Choosing moments to bound the energy of an acyclic C₁₀H₁₂ non-Kekulé diradical in the Hubbard model

The molecule is C₁₀H₁₂, with the SMILES [CH2]C=CC(C=C[CH2])=CC=C. Its 10 carbons, numbered in that order, have one π orbital each, and the nine bonds are 1–2–…–7, 8–9–10 and 4–8. The Hamiltonian is H = −t Σ hᵢⱼ + U Σ nᵢ↑nᵢ↓, where hᵢⱼ = Σσ (c†ᵢσ cⱼσ + h.c.) hops along a bond. Here t = 1 and U = 1.5, so energies are in units of t.

E₀ is the lowest energy of this finite lattice model with 10 π electrons. Which of nine families of constraints raise a lower bound on it most cheaply?

Bounds are rounded outwards (lower ones down, upper ones up). Unless stated otherwise, gaps and percentages come from the printed numbers.

The Hückel levels are ±2.0743, ±1.4142 (twice), ±0.8350 and 0 (twice), so 10 free electrons leave an open shell, with two in the two orbitals at 0, at a total of −11.48. With the interaction, the best determinant found, with Sᶻ = 1, gives E₀ ≤ −8.0688, and a Lanczos vector of spin 1 over 63,504 determinants gives E₀ ≤ −8.4130. Their difference, 0.3442, serves as the correlation energy.

A ground state makes the matrix ⟨A†B⟩ positive semidefinite for A, B in any list of operators, and has ⟨A†(Σnᵢ − 10)⟩ = 0, so the least ⟨H⟩ under these conditions is a lower bound. The first list has 1, cᵢσ, nᵢ, nᵢ↑nᵢ↓, cᵢ↑cᵢ↓, the spins Sᵢ and their adjoints. Averaging over spin rotations, particle–hole conjugation and the six permutations of the atoms that preserve H leaves 58 unknown moments, and the bound is −11.4755, which up to rounding is no better than dropping the interaction. No state has the optimal moments found. They make atom 2 empty, single and double with probabilities p₀ = 0.000, p₁ = 1.000 and p₂ = 0.000, for which Cauchy–Schwarz limits √(⟨h₁₂⟩² + ⟨h₂₃⟩²) to √(8p₁)(√p₀ + √p₂) = 0.00, yet they have √(1.569² + 1.172²) = 1.96.

At atom 4 the equations of motion are
  [c₄↑, H] = −c₃↑ − c₅↑ − c₈↑ + 1.5n₄↓c₄↑,
  [n₄↓c₄↑, H] = 1.5n₄↓c₄↑ − (n₄↓c₃↑ − S⁻₄c₃↓ + c†₃↓c₄↑c₄↓) − (n₄↓c₅↑ − S⁻₄c₅↓ + c†₅↓c₄↑c₄↓) − (n₄↓c₈↑ − S⁻₄c₈↓ + c†₈↓c₄↑c₄↓).
They suggest some of these nine candidates, each taken together with adjoints, spin-rotated images and i ↔ j:
- Hubbard operators: nᵢ↓cᵢ↑ on the 10 atoms
- bond hops: c†ᵢσ cⱼσ′ on the 9 bonds
- spin-dressed electrons: Sᶻᵢcⱼ↑ + S⁻ᵢcⱼ↓ on the 9 bonds
- charge-dressed electrons: nᵢcⱼ↑ on the 9 bonds
- pair-dressed holes: c†ⱼ↓cᵢ↑cᵢ↓ on the 9 bonds
- electron triples: cᵢ↑cᵢ↓cⱼ↑ on the 9 bonds
- distant hops: c†ᵢσ cₖσ′ on the 9 pairs i, k two bonds apart
- four-site density matrices: ρ ⪰ 0 on the 10 connected sets of four
- stationarity conditions: ⟨[H, A†B]⟩ = 0, true of any eigenstate, for A and B of the form cᵢ↑ or nᵢ↓cᵢ↑

Each round tries every candidate left. The table gives the share of the remaining gap that it closes, and in brackets the moments that it adds. Of those that close at least 2% and a third of the round's largest share, the best per added moment is kept. A row ends when its family is kept. We stop after six rounds. Figures for sets whose bounds aren't printed use unrounded values.

candidate | round 1 | round 2 | round 3 | round 4 | round 5 | round 6
Hubbard operators | 84% (15)
bond hops | 81% (48) | 10% (48) | 11% (45) | <0.1% (22) | <0.1% (22) | 0.1% (22)
spin-dressed electrons | 0% (31) | 64% (43)
charge-dressed electrons | 59% (31) | 16% (43) | 18% (63) | 9% (30) | 9% (30) | 27% (36)
pair-dressed holes | 51% (26) | 11% (41) | 8% (66) | 20% (30) | 19% (30)
electron triples | 0% (21) | 0% (18) | 0% (18) | 0% (6) | 0% (6) | 0% (6)
distant hops | 0% (64) | 0% (59) | 6% (52) | 0% (34) | 0% (34) | 0% (34)
four-site density matrices | 94% (931) | 76% (921) | 71% (896)
stationarity conditions | 0% (18) | 0% (12) | 1% (12) | 12% (6)

round | added | moments | largest block | seconds for the kept set | E₀ ≥ | gap/correlation energy
1 | Hubbard operators | 73 | 14 | 0.05 | −8.8990 | 141%
2 | spin-dressed electrons | 116 | 26 | 0.1 | −8.5884 | 51%
3 | four-site density matrices | 1012 | 26 | 7.1 | −8.4645 | 15%
4 | stationarity conditions | 1018 | 26 | 6.5 | −8.4581 | 13%
5 | pair-dressed holes | 1048 | 38 | 7.7 | −8.4495 | 11%
6 | charge-dressed electrons | 1084 | 50 | 6.7 | −8.4397 | 7.8%

The spin-dressed electrons work together with the Hubbard operators: they raise the bound by under 0.001 in round 1, but by 0.3106 in round 2. Once the Hubbard operators are in, the gain from four-site density matrices falls from 2.886 to 0.367. Leaving one family out of the final set multiplies its gap by 1.87 (Hubbard operators), 3.4 (spin-dressed electrons), 4.2 (four-site density matrices), 1.30 (stationarity conditions), 1.53 (pair-dressed holes) and 1.37 (charge-dressed electrons).

Here are some uncertified moments of the optima found, beside the symmetry-averaged trial state's. Spin correlations are left out where the energy needn't fix them yet.

moment | round 1 | round 2 | round 6 | trial state
⟨n₁↑n₁↓⟩ | 0.113 | 0.134 | 0.148 | 0.149
⟨n₂↑n₂↓⟩ | 0.180 | 0.183 | 0.191 | 0.192
⟨n₃↑n₃↓⟩ | 0.129 | 0.157 | 0.167 | 0.171
⟨n₄↑n₄↓⟩ | 0.185 | 0.195 | 0.206 | 0.208
⟨h₁₂⟩ | 1.491 | 1.471 | 1.503 | 1.499
⟨h₂₃⟩ | 1.148 | 1.144 | 1.116 | 1.122
⟨h₃₄⟩ | 1.053 | 1.057 | 1.056 | 1.055
⟨S₁·S₂⟩ | – | −0.333 | −0.333 | −0.329
⟨S₂·S₃⟩ | – | −0.215 | −0.183 | −0.182
⟨S₃·S₄⟩ | – | −0.172 | −0.163 | −0.157

With the multipliers checked in interval arithmetic, the families kept give −8.4397 ≤ E₀ ≤ −8.4130. For other values of U, here is the bracket with the first list and Hubbard operators, and the share of it that one more family closes.

U | 1 | 2 | 4 | 8 | 16
E₀ ≤ | −9.334 | −7.590 | −5.193 | −2.973 | −1.550
E₀ ≥ | −9.667 | −8.214 | −6.140 | −3.896 | −2.155
bond hops | 5% | 14% | 17% | 9% | 4%
spin-dressed electrons | 66% | 62% | 57% | 57% | 60%
charge-dressed electrons | 14% | 18% | 20% | 19% | 16%
pair-dressed holes | 12% | 10% | 8% | 6% | 2%
electron triples | 0% | 0% | 0% | 0% | 0%
distant hops | 0% | 0% | 0% | 0% | 0%
four-site density matrices | 75% | 77% | 83% | 90% | 92%
stationarity conditions | 0% | 0% | 0% | 0% | 0%